The order of the low levels of NC¹¹⁺ at R = 1 bohr

Two electrons move in the continuum around fixed nuclei: N and C are a distance R apart, where R = 1. In atomic units Ĥ = h₁ + h₂ + 1/r₁₂, with h = −∇²/2 − 7/r_N − 6/r_C. Energies omit the nuclear repulsion, 42/1 = 42. The point group is C∞v, of whose rotations about the z axis only multiples of 45° are used to sort the states. Levels are numbered 1¹Σ⁺, 2¹Σ⁺, … in each sector. How much of their order can be proved?

Bounds are rounded outwards (lower ones down, upper ones up). Gaps come from the printed numbers.

The states of h below −3.81 are counted by the eigenvalues above 1 of its Birman–Schwinger kernel. Expanding that in 1300 Sturmians, with a bound on the rest, shows that eigenvalue number 32 is at most 0.975, so there are only 31: 11×σ + 6×π + 3×δ + φ. Gaussian orbitals |i⟩ approximate those, and 4×σ + 2×π more allow for correlation. Bounds on their residuals prove h ≥ Σ eᵢ|i⟩⟨i| − 3.81(1 − P), where P projects on all 39. These are the main ones used below, with their radius about the centre of charge, their mean inverse distance from each kind of centre (which shows where they sit) and their e:

orbital | √⟨r²⟩ | ⟨1/r_N⟩ | ⟨1/r_C⟩ | e
1σ | 0.513 | 6.96 | 1.02 | −30.564
2σ | 0.591 | 1.06 | 5.96 | −25.102
3σ | 0.591 | 1.99 | 1.90 | −13.190
1π | 0.750 | 1.63 | 1.26 | −12.197
4σ | 1.0 | 1.80 | 0.82 | −10.449

Without repulsion a configuration has its bare energy, the sum of its e. A state with an electron outside P is only known to lie above −30.564 − 3.81 = −34.374, a ceiling on every bound from these orbitals. Bazley's projection restores part of the repulsion: by Cauchy–Schwarz, 1/r₁₂ is at least the operator that is (Q r₁₂ Q)⁻¹ on a set Q of configurations and 0 elsewhere, so that replacement lowers every level. Here Q holds all 1521 products, and the true Ĥ in the same space gives upper bounds (11 s). Each gap is relative to the level's distance below the one-electron ion at −30.545.

level | leading configuration (uncertified) | its bare energy | lower | upper | gap
1¹Σ⁺ | (1σ)² 98% | −30.564 − 30.564 = −61.128 | −57.386 | −56.921 | 1.8%
1³Σ⁺ | 1σ 2σ over 99% | −30.564 − 25.102 = −55.666 | −54.633 | −54.572 | 0.25%
2¹Σ⁺ | 1σ 2σ 98% | −30.564 − 25.102 = −55.666 | −54.578 | −54.496 | 0.34%
3¹Σ⁺ | (2σ)² 99% | −25.102 − 25.102 = −50.204 | −46.966 | −46.560 | 2.5%
2³Σ⁺ | 1σ 3σ 99% | −30.564 − 13.190 = −43.754 | −42.218 | −42.155 | 0.54%
4¹Σ⁺ | 1σ 3σ 98% | −30.564 − 13.190 = −43.754 | −41.979 | −41.818 | 1.4%
1³Π | 1σ 1π 97% | −30.564 − 12.197 = −42.761 | −41.371 | −41.314 | 0.53%
1¹Π | 1σ 1π 95% | −30.564 − 12.197 = −42.761 | −41.280 | −41.190 | 0.85%
3³Σ⁺ | 1σ 4σ 91% | −30.564 − 10.449 = −41.013 | −39.675 | −39.623 | 0.57%
5¹Σ⁺ | 1σ 4σ 79% | −30.564 − 10.449 = −41.013 | −39.559 | −39.465 | 1.1%

The same calculation puts every other level at −38.919 or above, so exactly 5·1 + 1·2 + 3·3 + 1·6 = 22 states lie lower, counting each level's spin and spatial degeneracy. The proved order is 1¹Σ⁺ < {1³Σ⁺, 2¹Σ⁺} < 3¹Σ⁺ < 2³Σ⁺ < 4¹Σ⁺ < 1³Π < 1¹Π < 3³Σ⁺ < 5¹Σ⁺, with overlapping enclosures in braces.

Separate Temple–Lehmann bounds with correlated Gaussians narrow 1¹Σ⁺ to [−56.938203, −56.938106], 1³Σ⁺ to [−54.5738364, −54.5737748], 2¹Σ⁺ to [−54.49978, −54.49955] and 1³Π to [−41.32160, −41.31888]. That sharpens the order to 1¹Σ⁺ < 1³Σ⁺ < 2¹Σ⁺ < 3¹Σ⁺ < 2³Σ⁺ < 4¹Σ⁺ < 1³Π < 1¹Π < 3³Σ⁺ < 5¹Σ⁺.

Where one configuration makes up at least half of both a triplet and a singlet of the same symmetry, the best of these enclosures test Hund's rule. The means are those of the pure configuration in each spin:

configuration | levels | ⟨r₁₂⟩ | ⟨1/r₁₂⟩ | singlet − triplet | lower level
1σ 2σ | 1³Σ⁺, 2¹Σ⁺ | 1.01, 1.00 | 1.04, 1.09 | [0.0739948, 0.0742864] | triplet
1σ 3σ | 2³Σ⁺, 4¹Σ⁺ | 0.742, 0.704 | 1.61, 1.99 | [0.176, 0.400] | triplet
1σ 1π | 1³Π, 1¹Π | 0.803, 0.770 | 1.50, 1.70 | [0.03888, 0.13160] | triplet
1σ 4σ | 3³Σ⁺, 5¹Σ⁺ | 0.831, 0.809 | 1.46, 1.74 | [0.064, 0.210] | triplet